Two qubits with YY coupling, and one mode with transverse coupling

With Pauli matrices X, Y, Z and an untruncated oscillator a, in units of a's quantum,
H = 0.25(Z₁ + Z₂) + 0.25Y₁Y₂ + a†a + 0.6(X₁ − X₂)(a + a†).
Bound the ground energy E from below, by sums of squares and by constraints on the ground state's moments.

Bounds are rounded outwards (lower ones down, upper ones up). Gaps and percentages come from the printed numbers, unless stated otherwise.

H is real and commutes with Z₁Z₂(−1)^(a†a) and the relabelling (2 → 1, 1 → 2, a → −a). A Ritz state with up to 16 quanta gives E ≤ −1.5083831, which is S ≈ 0.949 below the uncoupled level at −0.559. Dropping the square A†A with A = 0.6(X₁ − X₂) + a leaves −0.72 + 0.25(Z₁ + Z₂) + 0.72X₁X₂ + 0.25Y₁Y₂, so E ≥ −1.6900, a gap of 0.19 S.

Any other squares A†A may be dropped too, if what remains acts on the qubits alone. Letting A combine a, a† and qubit operators of the same symmetry gives −1.5565, closing 74% of that gap. Further terms in A, the best pair first, with the runners-up in brackets:
Z₁Z₂a and Z₁Z₂a†: −1.5217, 93% closed (in their place, the pair with Y₁Y₂a would reach about −1.5225 and that with X₁X₂a −1.5561).

Rounded, such a certificate is H = R + Σ Qᵢⱼvᵢ†vⱼ, with Q positive semidefinite and given by its lower triangle:
v = (X₁ − X₂, i(Y₁ − Y₂), X₁Z₂ − Z₁X₂, i(Y₁Z₂ − Z₁Y₂), a, a†, Z₁Z₂a, Z₁Z₂a†),
Q = [0.187; −0.039, 0.06; 0.016, −0.055, 0.06; −0.036, 0.016, −0.039, 0.187; 0.287, −0.021, −0.021, −0.013, 0.488; 0.013, −0.021, 0.021, −0.013, 0, 0.012; −0.013, −0.021, −0.021, 0.287, 0.011, 0, 0.488; −0.013, 0.021, −0.021, 0.013, 0, −0.011, 0, 0.012].
Expanding reproduces H's terms with oscillators, here up to adjoints and relabelling:
X₁a: 0.287 + 0.013 + 0.287 + 0.013 = 0.6
a†a: 0.488 + 0.012 + 0.488 + 0.012 = 1
iY₁a: 0.021 − 0.021 + 0.021 − 0.021 = 0
X₁Z₂a: −0.021 + 0.021 − 0.021 + 0.021 = 0
iY₁Z₂a: 0.013 − 0.013 + 0.013 − 0.013 = 0
Z₁Z₂a†a: 2·0.011 − 2·0.011 = 0
What remains is R = −1.012 + 0.03(Z₁ + Z₂) + 0.528X₁X₂ + 0.346Y₁Y₂ − 0.342Z₁Z₂, whose lowest eigenvalue gives E ≥ −1.546. This short version closes 79% of the first gap.

Allowing every A that is linear in the oscillator is the same as minimizing ⟨H⟩ over moments of degree 2 with all ⟨A†A⟩ ≥ 0, and gives −1.5217. An eigenstate also has ⟨[H, O]⟩ = 0, which that optimum violates. Of the most violated cases, these four gain most, with shares from unrounded bounds:
[H, X₁a] = −0.6 + 0.6X₁X₂ − X₁a + 0.5iY₁a − 0.5iZ₁Y₂a has the mean 0.041. Imposed alone, it closes 13% of what is left.
[H, X₁X₂a²] = 1.2(X₁a − X₂a) − 2X₁X₂a² + 0.5i(X₁Y₂a² + Y₁X₂a²) has the mean −0.049. Imposed alone, it closes 1.7% of what is left.
[H, iY₁Z₂a] = −0.6(Y₁Y₂ + Z₁Z₂) − 0.5X₂a + 0.5X₁Z₂a − iY₁Z₂a − 1.2(Y₁Y₂a² + Y₁Y₂a†a + Z₁Z₂a² + Z₁Z₂a†a) has the mean 0.041. Imposed alone, it closes under 1% of what is left.
[H, X₁Z₂a] = −0.6Z₂ + 0.6iX₁Y₂ − X₁Z₂a + 0.5iY₁Z₂a + 1.2i(X₁Y₂a² + X₁Y₂a†a) has the mean −0.0064. Imposed alone, it closes under 1% of what is left.
A ground state has ⟨O†[H, O]⟩ ≥ 0 as well, since O cannot lower its energy. One case limits the fourth moment:
O = a²: ⟨1.2(X₁a†²a − X₂a†²a) + 2a†²a²⟩ ≤ 0.

In the table O runs over the products whose commutator fits the degree, and ⟨Oᵢ†[H, Oⱼ]⟩ is a positive matrix.
constraints | moments | lower bound | gap/S | time
degree 2: squares | 19 | −1.5217 | 0.014 | 10 ms
and [H, O] | 19 | −1.50912 | 7.8e-4 | 10 ms
and O†[H, O] | 19 | −1.50893 | 5.8e-4 | 40 ms
degree 4: squares alone | 44 | −1.5217 | 0.014 | 40 ms
and O†[H, O] for O = a² | 44 | −1.5095 | 0.0012 | 20 ms
and [H, O] | 44 | −1.508457 | 7.8e-5 | 30 ms
and O†[H, O] | 44 | −1.5083878* | 5.0e-6 | 90 ms
*Proved, but the solver was too inaccurate to tell whether these constraints give more.
Squares of degree 4 alone gain nothing, as their quartic terms cannot cancel. The solver's residuals are bounded with the ground state's ‖aᵏψ‖ ≤ 1.2ᵏ, which follows from taking those powers for O. Maximizing ⟨H⟩ under the last row's constraints gives E ≤ −1.5073 with no trial state.

With ⟨H⟩ held below the Ritz bound, the sixth row encloses these moments of the equal mixture of ground states:
moment | first row's optimum (uncertified) | proved
⟨Z₁⟩ | −0.116 | [−0.163, −0.159]
⟨Y₁Y₂⟩ | −0.248 | [−0.165, −0.159]
⟨X₁a⟩ | −1.145 | [−1.1360, −1.1351]
⟨a²⟩ | 1.374 | [1.3621, 1.3631]
⟨a†a⟩ | 1.347 | [1.336, 1.339]